Casimir bounds for Mn₁₀ as a ring of 10 with third-neighbour bonds

All 10 sites are Mn²⁺ (s = 5/2). H = Σ J Sᵢ·Sⱼ over 20 bonds (model values, cm⁻¹):
J = 4 on 1–4, 1–8, 2–5, 2–9, 3–6, 3–10, 4–7, 5–8, 6–9, 7–10
J = 2 on 1–2, 1–10, 2–3, 3–4, 4–5, 5–6, 6–7, 7–8, 8–9, 9–10
Bound E₀, the lowest of its 6.0×10⁷ energies, by splitting H into solvable pieces.

Bounds are rounded outwards (lower ones down, upper ones up). Gaps, the slack and its shares come from the printed numbers.

If H is a sum of pieces, E₀ is at least the sum of their lowest eigenvalues. S(A) sums the spins on the sites A, so S(A)² = Σ s(s+1) + 2Σ Sᵢ·Sⱼ. Two such spins of sizes a and b, coupled to c (written a ⊗ b → c), have S(A)·S(B) = [c(c+1) − a(a+1) − b(b+1)]/2. Images are under the 20 symmetries generated by (2 10)(3 9)(4 8)(5 7) and (1 2 3 4 5 6 7 8 9 10).

Minimizing each bond, E₀ ≥ −10×2×(5/2)×(5/2 + 1) − 10×4×(5/2)×(5/2 + 1) = −525. That would need S₁·S(2,4,8,10) = −4×8.75 = −35, below its minimum −27.5.

A star is a site with some of its neighbours. A linear program shares the couplings among stars:
  S₁·S(2,4,8) ≥ −(5/2)×(15/2 + 1) = −21.25 [20 images]
Pairs in several pieces get their full J: 2×1 = 2 on 1–2; 4×1 = 4 on 1–4 (and pairs equivalent by symmetry). So E₀ ≥ −20×21.25 = −425. Bicliques such as S(1,3)·S(2,4,10) gain nothing.

Any state's mean energy bounds E₀ from above. A collinear state with 2, 4, 6, 8, 10 down satisfies every bond and gives −10×25 − 10×12.5 = −375. In a coupled state Sᵢ acts as gᵢS(A) (projection theorem), with g = 1 at first. Joining A to B adds the energy K times the product S(A)·S(B), where K = Σ J gᵢgⱼ over the bonds between them:
  Align S(1,3,5,7) to 10: g = 1/4.
  Align S(2,6,8,10) to 10: g = 1/4.
  S(2,6,8,10) with S₉, 10 ⊗ 5/2 → 15/2: product (63.75 − 110 − 8.75)/2 = −27.5, K = 2×4×(1/4) + 2×2×(1/4) = 3, energy −82.5; g scales by (110 − 27.5)/63.75 = 22/17 and −5/17.
  S(2,6,8,9,10) with S₄, 15/2 ⊗ 5/2 → 10: product (110 − 63.75 − 8.75)/2 = 18.75, K = 0, energy 0; g scales by (63.75 + 18.75)/110 = 3/4 and 1/4.
  S(1,3,5,7) with S(2,4,6,8,9,10), 10 ⊗ 10 → 0: product (0 − 110 − 110)/2 = −110, K = 6×2×(33/136)×(1/4) + 2×4×(1/4)×(1/4) + 6×4×(33/136)×(1/4) + 2×2×(1/4)×(1/4) = 399/136, energy −21945/68.
So E₀ ≤ −82.5 − 21945/68 = −27555/68, with S = 0.

method | certified E₀ | relative gap to −411.53
20 bonds | ≥ −525.00 | 28%
+ 110 stars | ≥ −425.00 | 3.3%
+ 50 bicliques | ≥ −425.00 | 3.3%
+ mixtures of S(A)², S(B)², S(A)·S(B) (<0.1 s) | ≥ −425.00 | 3.3%
SDP, ⟨O†O⟩ ≥ 0 for O linear in the spins (5 moments, <0.1 s) | ≥ −525.01 | 28%
SDP, O quadratic (76 moments, <0.1 s) | ≥ −411.80 | 0.066%
collinear | ≤ −375.00 | 8.9%
coupled | ≤ −405.22 | 1.5%
matrix-product state (80 multiplets kept, S = 0, 1 s) | ≤ −411.53 | 0

Uncertified ⟨Sᵢ·Sⱼ⟩, averaged over images, in the matrix-product state (coupled state in brackets): −6.51 (−6.75) on 1–2, −7.03 (−6.75) on 1–4. The last split's slack, −411.53 + 425 = 13.47, divides among its pieces by how far their means in that state (from unrounded correlations) exceed their minima:
piece | mean | minimum | share with images
S₁·S(2,4,8) | −20.577 | −21.25 | 100%